Effective mass along ∇z from the ground state's density, in a body-centred tetragonal lattice with space group I4₁cd

In the infinite continuum, H = −∇² + (∇²√ρ)/√ρ has ground state √ρ, where

ρ = 1 + 0.9 C₁ + 0.5 C₂
C₁ = cos x cos y cos 2z
C₂ = sin 2x sin y cos z − sin x sin 2y sin z

The coordinates are the phases of the reciprocal basis vectors, in which ∇² = ∂x² + ∂y² + 0.75∂z². For small k along ∇z the lowest band is φ|k|². Bound φ = m/m*, which is also a mean-field condensate's superfluid fraction at this density.

Bounds are rounded outwards (lower ones down, upper ones up). Percentages come from the printed numbers.

For periodic u, the state √ρ exp(iκ(z + u)) has energy κ²J, where J = ⟨ρ|∇(z + u)|²⟩ is a mean over the cell. The best u is exact to order κ², so φ = min J/0.75. Subdividing the cell proves 0.09 ≤ ρ ≤ 1.91, so φ ≥ 0.09. By Cauchy–Schwarz, any conserved current also gives a lower bound. A uniform one gives φ ≥ 1/⟨1/ρ⟩ ≥ 0.75, and straight streamlines (Leggett) the mean of each line's harmonic mean, φ ≥ 0.78. At fixed z, ρ averages to 1, so no u(z) improves on φ ≤ 1.

Any u has a residual r = ∇·ρ∇(z + u), and correcting it would lower J by exactly ⟨r (−∇·ρ∇)⁻¹ r⟩. Replacing ρ there by its extremes puts the minimum between J − R/0.09 and J − R/1.91, where R = ⟨r (−∇²)⁻¹ r⟩. These 15 waves are needed, with −∇²f = tf:

wave | t | mean square
f₁ = cos x cos y sin 2z | 5 | 1/8
f₂ = sin 2x sin y sin z + sin x sin 2y cos z | 5.75 | 1/4
f₃ = cos x cos y cos 2z | 5 | 1/8
f₄ = sin 2x sin y cos z − sin x sin 2y sin z | 5.75 | 1/4
f₅ = cos 2x sin 2z − cos 2y sin 2z | 7 | 1/2
f₆ = sin 2x sin y cos 3z + sin x sin 2y sin 3z | 11.75 | 1/4
f₇ = sin 4z | 12 | 1/2
f₈ = cos 3x cos y cos 2z + cos x cos 3y cos 2z | 13 | 1/4
f₉ = sin 3x sin 2y sin z − sin 2x sin 3y cos z | 13.75 | 1/4
f₁₀ = cos 2x sin 4z + cos 2y sin 4z | 16 | 1/2
f₁₁ = cos 4x sin 2z − cos 4y sin 2z | 19 | 1/2
f₁₂ = sin 3x sin 2y sin 3z + sin 2x sin 3y cos 3z | 19.75 | 1/4
f₁₃ = cos 2x cos 2y sin 4z | 20 | 1/8
f₁₄ = cos 3x cos 3y cos 2z | 21 | 1/8
f₁₅ = cos 4x cos 2y sin 2z − cos 2x cos 4y sin 2z | 23 | 1/4

∇z·∇C₁ = −1.5 f₁ and ∇z·∇C₂ = −0.75 f₂. So u = 0 has r = −1.35 f₁ − 0.375 f₂ and R = 1.35²×(1/8)/5 + 0.375²×(1/4)/5.75 ≈ 0.05168, giving 0.234 ≤ φ ≤ 0.964, which gains nothing from below. Next vary u in f₁ and f₂.

−∇·(C₁∇f₁) = (3/4) f₇ + f₁₀ + (5/4) f₁₃
−∇·(C₂∇f₁) = −(5/16) f₄ + (11/16) f₆ + (13/16) f₉ + (19/16) f₁₂
−∇·(C₁∇f₂) = (13/32) f₄ + (25/32) f₆ − (29/32) f₉ + (41/32) f₁₂
−∇·(C₂∇f₂) = (5/8) f₃ + (7/16) f₅ − (13/8) f₈ − (19/16) f₁₁ + (21/8) f₁₄ + (23/16) f₁₅

With coefficients c₁ and c₂, J = 0.75 + 0.3375 c₁ + 0.1875 c₂ + 0.625 c₁² + 1.4375 c₂². Near its minimum, u = −0.27 f₁ − 0.07 f₂ has J ≈ 0.6984 and
r = 0.0275 f₂ + 0.021875 f₃ − 0.01659375 f₄ + 0.0153125 f₅ + 0.14203125 f₆ + 0.18225 f₇ − 0.056875 f₈ + 0.05259375 f₉ + 0.243 f₁₀ − 0.0415625 f₁₁ + 0.24103125 f₁₂ + 0.30375 f₁₃ + 0.091875 f₁₄ + 0.0503125 f₁₅.
Then R ≈ 0.00528 (its largest parts being 35% from f₁₀, 26% from f₇ and 14% from f₁₂), so 0.852 ≤ φ ≤ 0.928. The best u has the symmetry of ∇z·∇ρ, and all such waves up to a cutoff give:

symmetrized waves in u | J/0.75 ≤ | φ ≥ | φ ≤ | width/(1 − φ) | time
5 with t ≤ 5.75 | 0.932 | 0.854 | 0.928 | 94% | 1 ms
13 with t ≤ 12 | 0.929 | 0.873 | 0.926 | 67% | 0.9 ms
31 with t ≤ 21 | 0.924 | 0.908 | 0.923 | 19% | 5 ms
71 with t ≤ 37.75 | 0.9219 | 0.9174 | 0.9216 | 5.3% | 2 ms
158 with t ≤ 64 | 0.9213 | 0.9200 | 0.9213 | 1.6% | 7 ms
350 with t ≤ 109 | 0.92111 | 0.92082 | 0.92110 | 0.35% | 15 ms
512 with t ≤ 143 | 0.92108 | 0.92096 | 0.92107 | 0.14% | 27 ms

So 1.08569 ≤ m*/m ≤ 1.08583. Second order in ρ − 1 gives 1 − 0.05168/0.75, which is provably too high, by about 13% of 1 − φ. Along ∇x, φ lies in [0.9472, 0.9475], so that direction is lighter.

Changing the modulation gives:

ρ | second order | certified φ
1 + 0.45 C₁ + 0.25 C₂ | 0.9828 | [0.9823, 0.9824]
1 + 0.5 C₂ | 0.9918 | [0.9915, 0.9916]
1 + 0.9 C₁ | 0.9393 | [0.9321, 0.9323]